A ring of 18 squares around 1/6 of a flux quantum

· · · A B · ·
· · C D E F ·
G H I J ○ K L
M N O P Q R ·

A flux f = 1/6 threads the hole ○, and the lettered unit squares are field-free, with Neumann walls. Bound the lowest eigenvalue λ₁ of the continuum magnetic Laplacian.

Bounds, including those on the difference between two levels, are rounded outwards (lower ones down, upper ones up). Gaps and that difference come from the printed bounds.

For an upper bound, let ψ have constant modulus, and let its phase change only across the strips from the hole to the outside: Q of length 1; BE and KL of length 2; GHIJ of length 4. They add like resistors, to Σ1/length = 9/4, so λ₁ ≤ (π/3)²/(18×9/4) ≤ 0.0271.

From below, split ψ into its means on the squares and a remainder, which costs at least π². That gives 1/λ₁ ≤ 1/a + 1/π², where a is the lowest level of the squares' graph Laplacian, with the phase π/3 on PQ. Less 0.00841, that matrix has these Gaussian pivots:

square | neighbours | diagonal | pivot
A | B D | 1.99159 | 1.992
B | A E | 1.99159 | 1.489
C | D I | 1.99159 | 1.992
D | A C E J | 3.99159 | 2.818
E | B D F | 2.99159 | 1.686
F | E K | 1.99159 | 1.398
G | H M | 1.99159 | 1.992
H | G I N | 2.99159 | 2.489
I | C H J O | 3.99159 | 2.950
J | D I P | 2.99159 | 1.897
K | F L R | 2.99159 | 2.241
L | K | 0.99159 | 0.545
M | G N | 1.99159 | 1.370
N | H M O | 2.99159 | 1.400
O | I N P | 2.99159 | 1.410
P | J O Q | 2.99159 | 1.115
Q | P R | 1.99159 | 1.095
R | K Q | 1.99159 | 5.2×10⁻⁵

All 18 are positive, so a > 0.00841 and λ₁ ≥ 0.00840. On Crouzeix–Raviart triangles of diameter h:

h | edges | Liu's bound | linear Ritz | gap/Ritz | time
1 | 121 | 0.0094 | 0.0128 | 27% | 10 ms
1/2 | 458 | 0.0102 | 0.0117 | 13% | 30 ms
1/4 | 1780 | 0.01065 | 0.01120 | 4.9% | 60 ms
1/8 | 7016 | 0.01081 | 0.01103 | 2.0% | 0.3 s

Given Liu's bound on a higher level, Lehmann–Goerisch with quartic elements encloses two.

f | graph bound | given | λ₁ | λ₂ | strips' bound
1/10 | 0.00307 | λ₃ ≥ 0.477 | 0.004005 to 0.004007 | 0.2263 to 0.2264 | 2π²/2025 ≤ 0.00975
1/6 | 0.00840 | λ₃ ≥ 0.465 | 0.01091 to 0.01092 | 0.2190 to 0.2191 | 2π²/729 ≤ 0.0271
1/5 | 0.0118 | λ₃ ≥ 0.458 | 0.01550 to 0.01551 | 0.2140 to 0.2141 | 8π²/2025 ≤ 0.0390
3/10 | 0.0251 | λ₃ ≥ 0.439 | 0.03262 to 0.03264 | 0.1952 to 0.1953 | 2π²/225 ≤ 0.0878
2/5 | 0.0393 | λ₃ ≥ 0.426 | 0.05072 to 0.05073 | 0.1750 to 0.1751 | 32π²/2025 ≤ 0.156
9/20 | 0.0444 | λ₃ ≥ 0.423 | 0.05715 to 0.05716 | 0.1678 to 0.1679 | π²/50 ≤ 0.198
1/2 | 0.0463 | λ₃ ≥ 0.422 | 0.05957 to 0.05959 | 0.1652 to 0.1653 | 2π²/81 ≤ 0.244

At f = 1/2 they avoid crossing by 0.105 to 0.106, and the lower quartic state has these probabilities, in percent and uncertified:

   ·    ·    ·  5.4  4.4    ·    ·
   ·    ·  7.3  5.7  3.5  1.4    ·
11.4 10.0  7.9  5.9    ○  0.2  0.1
11.4 10.1  7.9  5.2  1.9  0.3    ·